Limits on short-range order in an alloy on the centred rectangular lattice

The infinite centred rectangular lattice consists of the integer points (x, y) with x + y even, with metric R² = x² + 2y². A fraction θ of the sites hold solute atoms (n = 1), and the rest host atoms (n = 0). Each symmetry class of pairs has a mean P = ⟨nᵢnⱼ⟩ and a Warren–Cowley parameter α = (P − θ²)/(θ − θ²).

class | R² | example | pairs per site
1 | 3 | (0,0) to (1,1) | 2
2 | 4 | (0,0) to (2,0) | 1
5 | 12 | (0,0) to (2,2) | 2

Bound α₅ from both sides, over all arrangements with (θ, α₁, α₂) = (1/3, 0.8, 0.8), (2/5, −0.3, −0.05), (1/3, 0.15, 0.7), (2/5, −0.5, −0.15) or (1/3, −0.5, −0.35).

An inequality that holds in every state of a small cluster can be averaged over all the cluster's symmetry images. That makes it a linear constraint on the moments (θ, P₁, P₂, P₅) in any configuration, periodic or not. Below, a, b, c, … are the values on a cluster's sites, in order, and brackets give the classes of their pairs. Coexisting domains of periodic structures attain any weighted mean of their moments.

For (1/3, 0.8, 0.8), P = (1 + 2α)/9.
Trivially P₁ ≥ 0, so α₁ ≥ −1/2. Let I be solute atoms only at (0,0), with periods (2,2), (2,−2) (4-site cell), with moments (1/4, 0, 0, 1/4). Let II be solute atoms only where x ≡ 0 mod 2 (2-site cell), with moments (1/2, 0, 1/2, 1/2). The mixture (2/3) I + (1/3) II attains it.
On the pair a (0,0), b (1,1) [in class 1], L₁ = ⟨b(1−a)⟩ = θ − P₁ ≥ 0.
P₁ = θ − L₁ ≤ 1/3, so α₁ ≤ 1. Let III be the pure host, with moments (0, 0, 0, 0). Let IV be the pure solute, with moments (1, 1, 1, 1). The mixture (2/3) III + (1/3) IV attains it.

Now fix α₁ = 0.8, so that P₁ = 13/45.
On the triangle a (0,0), b (2,0), c (1,1) [ac, bc in class 1; ab in 2], the integer N = a+b−c has ⟨N⟩ = θ and ⟨N²⟩ = 3θ − 4P₁ + 2P₂, so N(N−1) ≥ 0 gives L₂ = θ − 2P₁ + P₂ ≥ 0.
P₂ = 2P₁ + L₂ − θ ≥ 11/45, so α₂ ≥ 3/5. Let V be solute atoms only where x − y ≡ 0 mod 4 (2-site cell), with moments (1/2, 1/4, 0, 1/2). The mixture (26/45) III + (8/45) V + (11/45) IV attains it.
On (0,0), (2,0) [in class 2], L₃ = ⟨b(1−a)⟩ = θ − P₂ ≥ 0.
P₂ = θ − L₃ ≤ 1/3, so α₂ ≤ 1. The mixture (28/45) III + (4/45) II + (13/45) IV attains it.

Now fix α₂ = 0.8, so that P₁ = 13/45 and P₂ = 13/45.
On (0,0), (1,1), (2,2) [ab, bc in 1; ac in 5], (a−b+c)(a−b+c−1) ≥ 0 gives L₄ = θ − 2P₁ + P₅ ≥ 0.
P₅ = 2P₁ + L₄ − θ ≥ 11/45, so α₅ ≥ 3/5. Let VI be solute atoms only where x ≡ 0, 1 mod 4 (4-site cell), with moments (1/2, 1/4, 0, 0). Let VII be solute atoms only where y ≡ 0, 1 mod 4 (4-site cell), with moments (1/2, 1/4, 1/2, 0). The mixture (26/45) III + (4/45) VI + (4/45) VII + (11/45) IV attains it.
On (0,0), (2,2) [in class 5], L₅ = ⟨b(1−a)⟩ = θ − P₅ ≥ 0.
P₅ = θ − L₅ ≤ 1/3, so α₅ ≤ 1. The mixture (3/5) III + (2/45) II + (4/45) V + (4/15) IV attains it. These bounds on α₅ span 27% of a lone pair's range, −1/2 to 1. They rule out α₅ = 0.

For (2/5, −0.3, −0.05), P = (4 + 6α)/25, so P₁ = 11/125 and P₂ = 37/250.
On the sites of L₄, (a+b+c−1)(a+b+c−2) ≥ 0 gives L₆ = 1 − 3θ + 2P₁ + P₅ ≥ 0.
P₅ = 3θ + L₆ − 1 − 2P₁ ≥ 3/125, so α₅ ≥ −17/30. Let VIII be solute atoms only where x ≡ 0 mod 3 (3-site cell), with moments (1/3, 0, 0, 0). The mixture (3/5) VIII + (6/125) II + (13/125) VI + (31/125) VII attains it.
P₅ = θ − L₅ ≤ 2/5, so α₅ ≤ 1. The mixture (6/125) III + (38/125) I + (37/125) II + (44/125) V attains it. These bounds on α₅ span 94% of a lone pair's range, −2/3 to 1.

For (1/3, 0.15, 0.7), P = (1 + 2α)/9, so P₁ = 13/90 and P₂ = 4/15.
Trivially P₅ ≥ 0, so α₅ ≥ −1/2. The mixture (13/45) III + (2/15) VIII + (2/45) VI + (8/15) VII attains it.
P₅ = θ − L₅ ≤ 1/3, so α₅ ≤ 1. The mixture (4/9) III + (14/45) II + (2/15) V + (1/9) IV attains it. These bounds on α₅ span 100% of a lone pair's range, −1/2 to 1.

For (2/5, −0.5, −0.15), P = (4 + 6α)/25, so P₁ = 1/25 and P₂ = 31/250.
P₅ = 3θ + L₆ − 1 − 2P₁ ≥ 3/25, so α₅ ≥ −1/6. The mixture (3/5) VIII + (6/25) II + (19/125) VI + (1/125) VII attains it.
On a (0,0), b (2,0), c (−1,1), d (1,1), e (0,2), add these lines, whose means follow the arrows:
  −(a + c + d) → −3θ
  ac + ad + ce + de → 4P₁
  ab + cd → 2P₂
  −be → −P₅
Over 2⁵ states the least sum is −1, so L₇ = 1 − 3θ + 4P₁ + 2P₂ − P₅ ≥ 0.
P₅ = 1 − 3θ + 4P₁ + 2P₂ − L₇ ≤ 26/125, so α₅ ≤ 1/5. The mixture (2/125) I + (72/125) VIII + (31/125) II + (4/25) V attains it. These bounds on α₅ span 22% of a lone pair's range, −2/3 to 1.

For (1/3, −0.5, −0.35), P = (1 + 2α)/9, so P₁ = 0 and P₂ = 1/30.
Trivially P₅ ≥ 0, so α₅ ≥ −1/2. Let IX be solute atoms only where y ≡ 0 mod 3 (3-site cell), with moments (1/3, 0, 1/3, 0). The mixture (9/10) VIII + (1/10) IX attains it.
P₅ = 1 − 3θ + 4P₁ + 2P₂ − L₇ ≤ 1/15, so α₅ ≤ −1/5. The mixture (2/15) I + (4/5) VIII + (1/15) II attains it. These bounds on α₅ span 20% of a lone pair's range, −1/2 to 1. They rule out α₅ = 0.

The searches whose results were kept took 0.03 s, with candidate clusters and inequalities already listed.